Relaxation rate of a kinetically constrained three-state chain

In equilibrium the sites of an infinite chain independently hold 0, 1 or 2, with probabilities 1/4, 1/2 and 1/4. Site i is redrawn at rate 1 in the surroundings 0·1, 2·1 and at rate 2 in the surroundings 0·2, 1·0, 1·1, 2·0 (the dot is site i), and is frozen otherwise. Bound the generator's gap Δ.

All bounds are rounded outwards (lower ones down, upper ones up). The percentage width comes from the printed bounds.

Minus the generator is H = Σhᵢ, where hᵢ = g(1 − average over site i), and the rate g depends on the context, which is written with a dot for that site. A site with 1 on its right is always mobile, so that string can spread to free any site, and only constants are invariant.

On 2 free sites (in parentheses) between fixed ones, the slowest blocks of H are
0(00,01,02,11,12,21,22)2 (and 1 more with this spectrum): [[6,−4,−2,0,0,0,0], [−2,7,−2,−2,0,−1,0], [−2,−4,12,0,−4,0,−2], [0,−1,0,2,0,−1,0], [0,0,−2,0,4,0,−2], [0,−1,0,−2,0,3,0], [0,0,−2,0,−4,0,6]]/4, characteristic polynomial x(x − 1)(x − 2)(8x⁴ − 56x³ + 120x² − 82x + 13), eigenvalues 0, 0.225, 0.861, 1, 2, …
1(00,01,02,10,11,20,21)2: [[6,−2,−1,−2,0,−1,0], [−1,5,−1,0,−2,0,−1], [−1,−2,3,0,0,0,0], [−1,0,0,2,0,−1,0], [0,−1,0,0,2,0,−1], [−1,0,0,−2,0,3,0], [0,−1,0,0,−2,0,3]]/2, characteristic polynomial x(x − 2)²(x² − 4x + 1)(4x² − 16x + 13), eigenvalues 0, 2 − √3, (4 − √3)/2, 2 (×2), (4 + √3)/2, …

Upper bounds. A test function Σₓe^(ikx)uₓ gives Δ ≤ f/S, its Dirichlet form over its variance, per site. Below, [w] is 1 where the string w occurs and 0 elsewhere. For u = [222] at k = 0, f sums probability × rate × |change|² over one direction of each move that contributes: 0(2→0)22 1/256 × 1/2 × 1; 0(2→1)22 1/256 × 1 × 1; 22(2→0)0 1/256 × 1/2 × 1; 22(2→0)1 1/128 × 1/4 × 1; 22(2→1)0 1/256 × 1 × 1; 22(2→1)1 1/128 × 1/2 × 1. S is the Fourier sum of the covariances at all distances. The best few distinct bounds from each length of string, with k the best multiple of π/2 or π/3 for each u:
u | mean | covariance at distance 0, 1, … | k | S | f | Δ ≤
[0] | 1/4 | 3/16 | 0 | 3/16 | 15/64 | 5/4
[02] | 1/16 | 15/256, −1/256 | 0 | 13/256 | 7/128 | 14/13
[22] | 1/16 | 15/256, 3/256 | 0 | 21/256 | 9/128 | 6/7
[122] | 1/32 | 31/1024, −1/1024, −1/1024 | π/2 | 33/1024 | 1/32 | 32/33
[222] | 1/64 | 63/4096, 15/4096, 3/4096 | 0 | 99/4096 | 9/512 | 8/11
Optimizing u on 1, 2, 3, 4, 5 sites (2, 6, 18, 54, 162 parameters, 0.08 s) gives Δ ≤ 5/4, 0.630, 0.452, 0.390, 0.353 at k = 0.

Lower bounds. Let εₘ be the least nonzero level of m consecutive terms with the worst fixed boundary. Terms more than 1 apart commute, so their products are ≥ 0, and ‖h‖ ≤ 2. Squaring the block and adding its translates, as Knabe did, then gives Δ ≥ (mεₘ − 2)/(m − 1), which no length below makes positive. More flexibly, a semidefinite program makes Σᵢⱼhᵢhⱼ/(m − |i − j|) − γΣhᵢ/m + Y⊗1 − 1⊗Y ≥ 0 on the block, where Y acts on the excited states of m − 1 terms, within each class of strings that they connect. Over all translates Y cancels and only distant products are missing, so H² ≥ γH and Δ ≥ γ.
m | largest matrix | εₘ ≥ | that boundary | unknowns in Y | γ | seconds
2 | 9 | 0.2252 | 0…2 | 18 | fails (≈ −0.60) | 0.02
3 | 27 | 0.0394 | 0…2 | 255 | fails (≈ −0.068) | 0.07
4 | 81 | 0.0356 | 0…2 | 2934 | 0.0176 | 5
5 | 243 | 0.0323 | 0…2 | – | not run | 0.2

What mattered at m = 4. Each version of that inequality is limited by a worst block state (uncertified), whose products at distance 0, 1, … add up to about the best γ, in units of its energy. With Y = 0 it has 10, 42, 40, 8% of its energy on successive terms, whereas Y forces equal shares.
version | % of its energy in the leading contexts | products by distance | γ
Y = 0 | 0·2: 82, 0·1: 15, 1·1: 1, 2·1: 1, the rest: 1 | 1.845, −2.399, 0.016, 0.0004 | none
no products beyond distance 1 | 0·2: 74, 1·0: 14, 2·0: 6, 1·1: 3, the rest: 3 | 1.972, −2.295 | none
full | 0·2: 76, 1·0: 11, 2·0: 5, 1·1: 4, the rest: 4 | 1.9634, −2.1902, 0.2205, 0.0239 | 0.0176

So 0.0176 ≤ Δ ≤ 0.353, a width of 95% of the upper bound.